Bounds on the spin states of a ligand-bridged ring of three spin-1/2 ions, with a hole

The cluster has six orbitals and eight electrons, with model parameters in eV:
- ions A, B and C: orbital d₁ at ε = 2; U = 3
- ligands L, M and P: orbital p at ε = −4; U = 4
Each atom has Σ εᵢnᵢ + U Σ nᵢ↑nᵢ↓. The hopping −t Σσ (c†ᵢσ cⱼσ + h.c.) has t = 1.2 for A(d₁)–L(p), B(d₁)–L(p), B(d₁)–M(p), C(d₁)–M(p), C(d₁)–P(p) and A(d₁)–P(p); t = −0.3 for L(p)–M(p), M(p)–P(p) and P(p)–L(p).

E(S) is this finite model's lowest energy with total spin S, measured from −8 eV, the rounded minimum without hopping. Which spin is lowest, and how much of the Hilbert space does a proof need?

Bounds are rounded outwards (lower ones down, upper ones up, after a tiny safety margin that can shift even round values). Unless stated otherwise, differences and percentages come from the printed numbers.

Write n(s) for an atom with n electrons and spin s. The atomic multiplets used below are
- A, B and C: 0(0) at 0; 1(1/2) at 2; 2(0) at 7
- L, M and P: 0(0) at 0; 1(1/2) at −4; 2(0) at −4

Sort the states of spin S into classes by the multiplet on each atom, merging classes that differ by a symmetry of the bond pattern. If a state's parts have lengths xₖ, then ⟨H⟩ ≥ Σ fₖxₖ² − 2Σ τₖₗxₖxₗ, where fₖ is class k's atomic energy and τₖₗ, for l < k, is the norm of the hopping between two classes. So this comparison matrix's lowest eigenvalue bounds E(S) from below. The matrix has 20 classes for S = 0 and 16 classes for S = 1, of which the table lists the main ones. Hopping within a class lowers f by the amount shown.

class | A L B M C P | f | τ to earlier rows, S = 0 | τ to earlier rows, S = 1 | x² at the bound, S = 1 | true weight
1 | 1(1/2) 2(0) 1(1/2) 2(0) 0(0) 2(0) | 0 | – | – | 0.429 | 0.478
2 | 1(1/2) 2(0) 1(1/2) 2(0) 1(1/2) 1(1/2) | 2 | 2.68 to 1, 0.600 within | 2.94 to 1, 0.600 within | 0.348 | 0.348
3 | 2(0) 2(0) 0(0) 2(0) 0(0) 2(0) | 3 | – | no such state | – | –
4 | 2(0) 2(0) 0(0) 2(0) 1(1/2) 1(1/2) | 5 | 1.70 to 1, 2.40 to 3 | 1.70 to 1 | 0.052 | 0.046
5 | 2(0) 2(0) 1(1/2) 1(1/2) 0(0) 2(0) | 5 | 2.40 to 3, 0.300 to 4 | 0.300 to 4 | 0.005 | <10⁻⁵
6 | 2(0) 2(0) 1(1/2) 2(0) 0(0) 1(1/2) | 5 | 1.70 to 1, 0.300 to 4, 0.300 to 5 | 1.70 to 1, 0.300 to 4, 0.300 to 5 | 0.044 | 0.042
7 | 2(0) 1(1/2) 1(1/2) 2(0) 1(1/2) 1(1/2) | 7 | 2.40 to 2, 2.40 to 4 | 2.40 to 2, 1.70 to 4 | 0.042 | 0.032
8 | 2(0) 2(0) 1(1/2) 1(1/2) 1(1/2) 1(1/2) | 7 | 1.70 to 2, 1.70 to 4, 1.70 to 5, 1.70 to 6, 0.424 to 7, 0.300 within | 1.70 to 2, 1.70 to 4, 1.70 to 5, 1.70 to 6, 0.424 to 7, 0.300 within | 0.050 | 0.032
9 | 2(0) 2(0) 0(0) 1(1/2) 2(0) 1(1/2) | 10 | 1.20 to 4, 1.20 to 5, 1.20 to 6, 0.300 within | 1.20 to 4, 1.20 to 5, 1.20 to 6, 0.300 within | 0.004 | 0.002
10 | 2(0) 2(0) 1(1/2) 2(0) 1(1/2) 0(0) | 11 | 2.08 to 2, 1.20 to 6, 0.600 to 7, 0.424 to 8 | 2.08 to 2, 1.20 to 6, 0.600 to 7, 0.424 to 8 | 0.015 | 0.014
11 | 2(0) 1(1/2) 2(0) 1(1/2) 1(1/2) 1(1/2) | 12 | 2.40 to 7, 1.70 to 8, 2.08 to 9 | 2.40 to 7, 1.70 to 8, 2.08 to 9 | 0.005 | 0.003
12 | 2(0) 2(0) 0(0) 2(0) 2(0) 0(0) | 14 | 2.40 to 4, 0.600 to 9 | no such state | – | –
13 | 2(0) 2(0) 1(1/2) 0(0) 2(0) 1(1/2) | 16 | 1.70 to 8, 1.20 to 9, 1.20 to 10, 0.600 to 11 | 1.70 to 8, 1.20 to 9, 1.20 to 10, 0.600 to 11 | 0.001 | 0.0006
14 | 2(0) 2(0) 1(1/2) 1(1/2) 2(0) 0(0) | 16 | 2.40 to 7, 1.70 to 8, 1.20 to 10, 0.520 to 11, 2.40 to 12, 0.300 to 13, 0.300 within | 1.70 to 7, 1.70 to 8, 1.20 to 10, 0.520 to 11, 0.300 to 13, 0.300 within | 0.002 | 0.0008
the rest | … | … | … | … | 0.003 | 0.002

With their entries unrounded, the whole matrices' lowest eigenvalues are at least −3.851 and −3.783. Next, keep all states below a cut in f. Alone they give an upper bound. Keeping their coupling to the rest, whose own block is replaced by floors from its comparison matrix, gives a lower bound. For S = 1 the cuts keep 3, 12, 30, 57 and 84 of 105 states. The last row is a verified diagonalization, and the others took 0.4 s in all.

method | E(0) | E(1)
classes by charge alone | ≥ −3.851 | ≥ −3.783
classes by multiplet | ≥ −3.851 | ≥ −3.783
cut at 1 eV | [−3.851, 0.001] | [−3.783, 0.001]
cut at 3 eV | [−3.851, −2.018] | [−3.783, −2.290]
cut at 6 eV | [−3.569, −2.566] | [−3.783, −2.791]
cut at 10 eV | [−3.292, −2.979] | [−3.590, −3.272]
cut at 16 eV | [−3.236, −3.189] | [−3.541, −3.502]
all states | [−3.2313, −3.2312] | [−3.5397, −3.5396]

For S = 1 the multiplet bound misses the last row's upper end by 0.2434 eV, or 6.9% of |E(1)|, which measures the gain from hopping. Making the true state's couplings between classes all negative accounts for 4% of the unrounded slack; that part is interference around loops of classes. The ground state is a triplet, as the same diagonalization puts the spins not shown at or above 0.88 eV, and the singlet is 308.3 to 308.5 meV higher. Given its upper bound, the rows down to the cut at 10 eV already exclude the other spin shown. Comparing the bounds by multiplet with each other would wrongly favour S = 0.

With every hopping scaled, the bound by multiplet and a numerical eigenvector give these brackets.

factor | E(0) | E(1) | width/|E(1)|
0.25 | [−0.2984, −0.2885] | [−0.3352, −0.3303] | 1.5%
0.5 | [−1.118, −1.028] | [−1.195, −1.157] | 3.3%
1.5 | [−7.497, −5.990] | [−7.056, −6.421] | 9.9%
2 | [−11.582, −9.080] | [−10.717, −9.576] | 12%